Testing twelve moments of two boson modes

The a are boson annihilation operators. Does any state have these means?
  (a) ⟨a₁⟩ = 0.16, ⟨a₂⟩ = 0.48, ⟨a₁†a₁⟩ = 0.7, ⟨a₂†a₁⟩ = 0.2, ⟨a₂†a₂⟩ = 0.22, ⟨a₂†a₂²⟩ = 0.32, ⟨a₂†²a₁⟩ = 0, ⟨a₂†a₁a₂⟩ = 0.06, ⟨a₂†²a₁²⟩ = 0.48, ⟨a₂†²a₂²⟩ = 0.32, ⟨a₂†²a₁a₂⟩ = 0.06, ⟨a₁†a₂†a₁a₂⟩ = 0.08
  (b) ⟨a₁⟩ = 0.1, ⟨a₂⟩ = −0.2, ⟨a₁†a₁⟩ = 0.9, ⟨a₂†a₁⟩ = 0, ⟨a₂†a₂⟩ = 0.8, ⟨a₂†a₂²⟩ = 0, ⟨a₂†²a₁⟩ = −0.2, ⟨a₂†a₁a₂⟩ = 0, ⟨a₂†²a₁²⟩ = −0.4, ⟨a₂†²a₂²⟩ = 0.4, ⟨a₂†²a₁a₂⟩ = 0.4, ⟨a₁†a₂†a₁a₂⟩ = 0.4
  (c) ⟨a₁⟩ = 0.2, ⟨a₂⟩ = 0.2, ⟨a₁†a₁⟩ = 0.9, ⟨a₂†a₁⟩ = 0.4, ⟨a₂†a₂⟩ = 0.5, ⟨a₂†a₂²⟩ = 0, ⟨a₂†²a₁⟩ = 0.4, ⟨a₂†a₁a₂⟩ = 0, ⟨a₂†²a₁²⟩ = 0.4, ⟨a₂†²a₂²⟩ = 0.4, ⟨a₂†²a₁a₂⟩ = 0.2, ⟨a₁†a₂†a₁a₂⟩ = 0.1
  (d) ⟨a₁⟩ = 0.7, ⟨a₂⟩ = −0.25, ⟨a₁†a₁⟩ = 0.6, ⟨a₂†a₁⟩ = −0.3, ⟨a₂†a₂⟩ = 0.35, ⟨a₂†a₂²⟩ = 0, ⟨a₂†²a₁⟩ = 0.1, ⟨a₂†a₁a₂⟩ = 0.1, ⟨a₂†²a₁²⟩ = −0.4, ⟨a₂†²a₂²⟩ = 0, ⟨a₂†²a₁a₂⟩ = 0.2, ⟨a₁†a₂†a₁a₂⟩ = 0.2

(a) For A = x₁·a₂† + x₂·a₁†a₂ + x₃·a₂†a₁ + x₄·a₂†a₂ with real x, every state has ⟨A†A⟩ = xᵀMx ≥ 0. Here Mᵢⱼ is the real part of ⟨Oᵢ†Oⱼ⟩, for the operators O in A. The given means are real, so the adjoint of each operator has the same mean:
  M₁₁ = 1 + ⟨a₂†a₂⟩; M₁₂ = ⟨a₂†²a₁⟩; M₁₃ = ⟨a₁⟩ + ⟨a₂†a₁a₂⟩; M₁₄ = ⟨a₂⟩ + ⟨a₂†a₂²⟩
  M₂₂ = ⟨a₂†a₂⟩ + ⟨a₁†a₂†a₁a₂⟩; M₂₃ = ⟨a₂†²a₁²⟩; M₂₄ = ⟨a₂†²a₁a₂⟩
  M₃₃ = ⟨a₁†a₁⟩ + ⟨a₁†a₂†a₁a₂⟩; M₃₄ = ⟨a₂†a₁⟩ + ⟨a₂†²a₁a₂⟩
  M₄₄ = ⟨a₂†a₂⟩ + ⟨a₂†²a₂²⟩
With the given numbers, M = [[1.22, 0, 0.22, 0.8], [0, 0.3, 0.48, 0.06], [0.22, 0.48, 0.78, 0.26], [0.8, 0.06, 0.26, 0.54]]. No principal 2 × 2 minor is negative. Completing squares,
  50xᵀMx = (3/5)(5x₂ + 8x₃ + x₄)² + (1/15)(55x₁ + 3x₃ + 41x₄)² − (1/771)(331x₁ + 257x₄)² + (369/257)x₁².

The squared forms are independent, so a negative coefficient makes xᵀMx negative for some x, and no state has these means. For example, A = a₂† + 2a₂†a₁ − 2a₁†a₂ − 2a₂†a₂ demands 1 + 4⟨a₁⟩ − 4⟨a₂⟩ − 8⟨a₂†a₁⟩ + 4⟨a₁†a₁⟩ + 9⟨a₂†a₂⟩ + 4⟨a₂†a₁a₂⟩ − 4⟨a₂†²a₁⟩ − 4⟨a₂†a₂²⟩ − 8⟨a₂†²a₁²⟩ + 8⟨a₁†a₂†a₁a₂⟩ + 4⟨a₂†²a₂²⟩ ≥ 0, but 1 + 4·0.16 − 4·0.48 − 8·0.2 + 4·0.7 + 9·0.22 + 4·0.06 − 4·0.32 − 8·0.48 + 8·0.08 + 4·0.32 = −0.06.

(b) With the given numbers, M = [[1.8, −0.2, 0.1, −0.2], [−0.2, 1.2, −0.4, 0.4], [0.1, −0.4, 1.3, 0.4], [−0.2, 0.4, 0.4, 1.2]]. Completing squares,
  10xᵀMx = (1/3)(−x₁ + 6x₂ − 2x₃ + 2x₄)² + (1/6)(−x₁ + 4x₃ + 8x₄)² + (1/9)(x₁ + 9x₃)² + (313/18)x₁².

No square has a negative coefficient, which proves nothing by itself. But the means are those of (1 − a₁† + 2a₁†a₂† − a₁†² + a₂†²)|0⟩, of squared norm 10.

(c) With the given numbers, M = [[1.5, 0.4, 0.2, 0.2], [0.4, 0.6, 0.4, 0.2], [0.2, 0.4, 1, 0.6], [0.2, 0.2, 0.6, 0.9]]. Completing squares,
  10xᵀMx = (2/3)(2x₁ + 3x₂ + 2x₃ + x₄)² + (2/33)(−x₁ + 11x₃ + 7x₄)² + (1/165)(45x₁ + 4x₄)² + (79/15)x₄².

The means pass, and are those of (−1 + 2a₁† + a₁†a₂† + a₁†² + a₂†²)|0⟩, of squared norm 10.

(d) With the given numbers, M = [[1.35, 0.1, 0.8, −0.25], [0.1, 0.55, −0.4, 0.2], [0.8, −0.4, 0.8, −0.1], [−0.25, 0.2, −0.1, 0.35]]. Completing squares,
  20xᵀMx = (1/7)(−5x₁ + 4x₂ − 2x₃ + 7x₄)² + (1/21)(17x₁ − 8x₂ + 18x₃)² + (17/3)(2x₁ + x₂)² − 13x₁².

No state has these means: A = a₂† − a₂†a₁ − a₁†a₂ + a₂†a₂ demands 1 − 2⟨a₁⟩ + 2⟨a₂⟩ − 2⟨a₂†a₁⟩ + ⟨a₁†a₁⟩ + 3⟨a₂†a₂⟩ − 2⟨a₂†a₁a₂⟩ − 2⟨a₂†²a₁⟩ + 2⟨a₂†a₂²⟩ − 4⟨a₂†²a₁a₂⟩ + 2⟨a₂†²a₁²⟩ + 2⟨a₁†a₂†a₁a₂⟩ + ⟨a₂†²a₂²⟩ ≥ 0, but 1 − 2·0.7 + 2·(−0.25) − 2·(−0.3) + 0.6 + 3·0.35 − 2·0.1 − 2·0.1 − 4·0.2 + 2·(−0.4) + 2·0.2 = −0.25.